Weighted clusters for the spin-1/2 Heisenberg model in a field on the square-kagome lattice with the diagonals of its squares, J = (1, 1, 1), h = 1.2

Spins 1/2 sit on the infinite square-kagome lattice with the diagonals of its squares. Its 2D cell has six sites (A1 to A4, B1, B2), and B2(−1,0) is B2 shifted by (−1,0) cells. Each cell's 14 bonds form three symmetry classes:
class 1, J₁ = 1: A1–B1, A1–B2(−1,0), A2–B1(0,−1), A2–B2, A3–B1(0,−1), A3–B2(−1,0), A4–B1, A4–B2 (making a connected net)
class 2, J₂ = 1: A1–A3, A1–A4, A2–A3, A2–A4 (making squares)
class 3, J₃ = 1: A1–A2, A3–A4 (diagonals, making dimers)
H = Σ J Sᵢ·Sⱼ − h Σ Sᶻᵢ counts each bond once, with h = 1.2 and ħ = 1. Bound the ground-state energy per site, e.

Bounds are rounded outwards (lower ones down, upper ones up), and the levels in the term-by-term sum down; a tiny safety margin can shift even round values. Unless stated otherwise, gaps and percentages come from the printed numbers.

Let c₁, c₂, c₃ be the means of ⟨S·S⟩ over each class and m(A), m(B) those of ⟨Sᶻ⟩ over each letter's sites. Then e = (4/3)c₁ + (2/3)c₂ + (1/3)c₃ − 0.8 m(A) − 0.4 m(B). Let each bond take the field 0.24 |J| from an A site and 0.3 |J| from a B site. One bond splits by its total Sᶻ, with levels −0.25 ± √0.2509, −0.02, 0.52 in class 1; −0.75, 0.25, 0.01, 0.49 in classes 2 and 3. Term by term, e ≥ −(4/3) × 0.7509 − 0.75 = −1.7512.

Any state bounds e from above. These repeat a unit along the given cell vectors, perhaps with commuting or disjoint gates on top, so that interval arithmetic can evaluate them on the infinite lattice.
optimized unit | repeated by | e ≤
twelve unentangled spins | (1,1) (1,−1) | −0.4194
twelve spins with 28 commuting gates exp(−iθSᶻSᶻ), one a bond, in local axes | (1,1) (1,−1) | −0.5275
one 14-site and one 10-site cluster | (2,0) (1,−2) | −0.5384
one 12-site cluster joined by two 4-site gates | (1,1) (1,−1) | −0.5604

For Anderson's cluster bound, spread one cell's total couplings, 8 for c₁, 4 for c₂, 2 for c₃, −4.8 for m(A) and −2.4 for m(B), over the matching terms in a cluster, to make an operator W. Averaged over its symmetry copies, ⟨W⟩ = 6e in the ground state, so e ≥ λ/6 for its lowest eigenvalue λ. The weights can be tuned, and other terms added with weights that cancel over equivalent places, since neither changes that average. These are six of 50 clusters tried with tuned weights, each the best trade-off of bound and simplicity in its size range, except V, picked as a weaker contrast:
I, A1 with its five neighbours: A1, A2, A3, A4, B1, B2(−1,0)
II, a tetrahedron with its four neighbours: A1, A2, A3, A4, B1, B2, B1(0,−1), B2(−1,0)
III, a tetrahedron with its four neighbours and two further sites: A1, A2, A3, A4, B1(0,−1), B1, B2, B2(−1,0), A1(0,−1), A4(0,−1)
IV, a tetrahedron with its four neighbours and four further sites: A1, A2, A3, A4, B1(0,−1), B1, B2, B2(−1,0), A1(0,−1), A4(0,−1), A2(0,1), A3(0,1)
V, a class-3 bond with its six neighbours and four further sites: A1, A2, A3, A4, B1, B2, B1(0,−1), B2(−1,0), A1(1,0), A1(0,−1), A2(−1,0), A2(0,1)
VI, a class-2 bond with its five neighbours and seven further sites: A1, A3, B2(−1,0), A2, A4, B2, B1, B1(0,−1), A1(0,−1), A3(0,1), A2(0,1), A4(0,−1), A1(0,1), A3(0,−1)

The table has certified lower bounds on e, with the number of free weights in brackets. The gap is from a row's best bound to the best trial state's energy, relative to that energy's magnitude, 0.5604.
cluster | sites | bonds by class | equal weights | tuned weights | added pair terms | added three-site terms | gap | seconds
I | 6 | 4+4+2 | −0.7501 | −0.6782 (5) | −0.6679 (13) | −0.6450 (30) | 15% | 0.5
II | 8 | 8+4+2 | −0.6346 | none free | none free | none free | 13% | 0.3
III | 10 | 10+5+2 | −0.7087 | −0.6146 (11) | −0.6116 (35) | −0.6070 (128) | 8.3% | 11
IV | 12 | 12+6+2 | −0.7054 | −0.6084 (6) | −0.6061 (18) | −0.6032 (55) | 7.6% | 10
V | 12 | 12+4+2 | −0.7101 | −0.6220 (5) | −0.6220 (15) | −0.6218 (45) | 11% | 4
VI | 14 | 12+8+4 | −0.6823 | −0.6075 (16) | −0.6046 (68) | not run | 7.9% | 54
On IV, tuned weights close 67% of the gap from −0.7054, added pair terms 1.6% and added three-site terms 2.0%. The 10 sites of III beat the 12 of V by 0.0148.

Number the sites of IV from 1 to 12. Each row's terms share its weight evenly.
for | terms | equal weight | mean in a ground state of that W | tuned weight
c₁ | 1–6, 2–5, 3–5, 4–6 | 8/3 | −0.272 | 4.03
c₁ | 1–8, 2–7, 3–8, 4–7 | 8/3 | −0.124 | 2.41
c₁ | 5–9, 5–10, 6–11, 6–12 | 8/3 | −0.206 | 1.56
c₂ | 1–3, 2–4 | 4/3 | −0.100 | 1.72
c₂ | 1–4, 2–3 | 4/3 | 0.089 | 2.01
c₂ | 9–10, 11–12 | 4/3 | −0.250 | 0.27
c₃ | 1–2, 3–4 | 2 | −0.539 | 2
m(A) | 1, 2, 3, 4 | −2.4 | 0.037 | −4.37
m(A) | 9, 10, 11, 12 | −2.4 | 0.208 | −0.43
m(B) | 5, 6 | −1.2 | 0.081 | −1.8
m(B) | 7, 8 | −1.2 | 0.430 | −0.6
Equal weights let c₂ be −0.250 on 9–10 but 0.089 on the equivalent 1–4. Tuning gives these two terms the weights 0.14 and 1.0, and both means become −0.017 in a mixture of the tuned W's lowest states. For total Sᶻ = 0, 1, 2, 3, 4, W's lowest levels are −3.6480, −3.6499, −3.6510, −3.5726, −3.1714, and no other sector goes below the least of them. With these rounded weights, interval Cholesky factorization proves W ≥ −3.6511, so e ≥ −0.6086. The table's −0.6084 comes from a separate certificate, with the weights tuned to seven decimals.

That optimum still tells apart operators that the lattice makes equivalent. Added terms equalize the sets (a), (b) and (c) in turn, each the best of up to four tried, using five of the twelve further free weights.
set | added terms | mean just before its turn | weight
(a) | SˣSˣ + SʸSʸ on 1–3, 2–4 | −0.014 | −0.19
(a) | SˣSˣ + SʸSʸ on 1–4, 2–3 | −0.017 | −0.35
(a) | SˣSˣ + SʸSʸ on 9–10, 11–12 | 0.022 | 0.54
(b) | SˣSˣ + SʸSʸ on 1–6, 2–5, 3–5, 4–6 | −0.176 | −1.6
(b) | SˣSˣ + SʸSʸ on 1–8, 2–7, 3–8, 4–7 | −0.179 | 0.25
(b) | SˣSˣ + SʸSʸ on 5–9, 5–10, 6–11, 6–12 | −0.171 | 1.35
(c) | SˣSˣ + SʸSʸ on 1–5, 2–6, 3–6, 4–5 | 0.086 | −0.5
(c) | SˣSˣ + SʸSʸ on 1–7, 2–8, 3–7, 4–8 | 0.098 | 0.5
The eleven earlier weights are now 4.98, 2.24, 0.78, 1.75, 2.32, −0.07, 2, −4.44, −0.36, −1.82, −0.58. With this rounding, W ≥ −3.6385, so e ≥ −0.6065, a gain of 0.0021. With unrounded weights, the three steps bring 43%, 34% and 23% of the gain. The table's −0.6061 comes from a separate certificate, with all 18 free weights tuned to seven decimals.

The best lower bound is the table's entry for IV with added three-site terms, whose certificate isn't printed. So −0.6032 ≤ e ≤ −0.5604, which is 0.1410 to 0.1838 below the unentangled state's −0.4194. Diagonalizing 12 sites with periods (1,1) (1,−1) gives an uncertified −0.5811.
uncertified mean | optimum of cluster IV | best trial state | difference × coefficient in e
c₁ | −0.2475 | −0.2156 | 0.0425
c₂ | −0.0143 | −0.0184 | −0.0027
c₃ | −0.3892 | −0.3637 | 0.0085
m(A) | 0.0903 | 0.0944 | −0.0033
m(B) | 0.1540 | 0.1602 | −0.0025
The last column adds up to 0.0425, which differs from cluster IV's gap of 0.0428 owing to rounding.

Retuning cluster IV, without added terms, at other values of h gives these bounds, beside some of its uncertified means:
h | e ≥ | m(A) | m(B)
0.45 | −0.5571 | 0.02 | 0.06
0.7 | −0.5670 | 0.03 | 0.08
0.95 | −0.5844 | 0.05 | 0.14
1.45 | −0.6405 | 0.13 | 0.18
1.7 | −0.6802 | 0.16 | 0.18
2.2 | −0.7711 | 0.18 | 0.27
Used as a trial state at another h, the original ground state has energy e + (−(2/3)m(A) − (1/3)m(B))(h − 1.2), which can't be below that row's bound. Since e ≤ −0.5604, h = 2.2 gives (2/3)m(A) + (1/3)m(B) ≤ (−0.7711 + 0.5604)/(−1) ≤ 0.211 and h = 0.45 gives (2/3)m(A) + (1/3)m(B) ≥ (−0.5571 + 0.5604)/0.75 ≥ 0.004.